Sharing out the kinetic energy in HeH₄⁵⁺ as a crossed bow tie

Nucleus 1 (charge 2) is at (0,0,0); nuclei 2,3 (charge 1) are at height z = 2.4, 1 from the z axis, at azimuths 0° and 180°; nuclei 4,5 (charge 1) are at height z = −2.4, 1 from the z axis, at azimuths 90° and 270°. They are held fixed. An electron in ℝ³, at distances r₁, …, r₅ from them, has H = −½Δ − 2/r₁ − 1/r₂ − 1/r₃ − 1/r₄ − 1/r₅ in atomic units. How well do fragments of fewer than 5 nuclei bound its ground energy E from below?

Bounds are rounded outwards (lower ones down, upper ones up). Gaps, and the percentages of them closed, come from the printed bounds.

The point group D₂d makes the sites within {2–5} equivalent. The distances are
site | to 1 | to 2 | to 3 | to 4 | to 5
1 | 0 | 2.6 | 2.6 | 2.6 | 2.6
2 | 2.6 | 0 | 2 | 5.004 | 5.004

If H is an average of Hamiltonians with charges on fewer sites, E is at least the average of their ground energies, since H's ground state is a trial state for each of these fragments. If each fragment's weight is shared among its images under D₂d, it's enough to match the total charges 2 on {1} and 4 on {2–5}. Single atoms do best with charge 6 each and the weights 1/3 and 2/3, which gives E ≥ −18. For more sites, a search with linear programs picks weights, and charges in steps of 0.5. Pairs are certified in spheroidal coordinates, larger fragments by Birman–Schwinger.

With nearest-neighbour pairs:
−½Δ − 3/r₁ − 3/r₂ (sites 2.6 apart) ≥ −5.681, weight 2/3
−½Δ − 3/r₂ − 3/r₃ (sites 2 apart) ≥ −6.108, weight 1/3
The charges add up: (2/3)(3) = 2 on {1}; (2/3)(3) + (1/3)(6) = 4 on {2–5}. So E ≥ −(2/3)(5.681) − (1/3)(6.108) ≥ −5.824.

With all pairs:
−½Δ − 3/r₁ − 3/r₂ (sites 2.6 apart) ≥ −5.681, weight 2/3
−½Δ − 3/r₂ − 3/r₄ (sites 5.004 apart) ≥ −5.100, weight 1/3
The charges add up: (2/3)(3) = 2 on {1}; (2/3)(3) + (1/3)(6) = 4 on {2–5}. So E ≥ −(2/3)(5.681) − (1/3)(5.100) ≥ −5.488.

With triples:
−½Δ − 2/r₁ − 2/r₂ − 2/r₄ (sites 2.6, 2.6, 5.004 apart) ≥ −3.571, weight 1
Its images average to H, so E ≥ −3.571.

With quadruples allowed, the search finds nothing better than −3.571.

All 5 nuclei together, with 17 Sturmian shells each, give −3.553 ≤ E ≤ −3.528 in 1.8 s. Gaps are measured from −3.528.
fragments | site sets tried | lower | gap/(−E) | previous gap closed | added time
atoms | 2 | −18 | 410% | – | –
nearest-neighbour pairs | 2 | −5.824 | 65% | 84% | 80 ms
all pairs | 3 | −5.488 | 56% | 15% | 60 ms
triples | 3 | −3.571 | 1.2% | 98% | 3.2 s
quadruples | 2 | −3.571 | 1.2% | 0% | 4.1 s
About 23% of the last gap is slack in the fragments' own floors, judging by uncertified energies.

By weight, the chosen pairs are 3.40 apart, against 3.44 over all 10 pairs. Searching again without one pair and its equivalents takes −5.488 to −8.400 for {1,2} and −5.824 for {2,4}. The pair bound lets each fragment choose its own state, with these uncertified moments:
state | ⟨−½Δ⟩ | ⟨1/r⟩ at 1 | ⟨1/r⟩ at 2–5
{1,2}, charges 3, 3 | 4.36 | 1.67 | 1.67
{2,4}, charges 3, 3 | 4.50 | – | 1.60
all 5 | 2.0 | 1.99 | 0.387
On average they pay 4.41 of kinetic energy for 9.90 of attraction, where the real state pays 2.0 for 5.5.

The nuclei repel by at least 4.876, so the −5.824 from nearest-neighbour pairs, unlike the atoms' bound, puts this geometry above −2, the energy of He⁺ and 4 distant bare nuclei.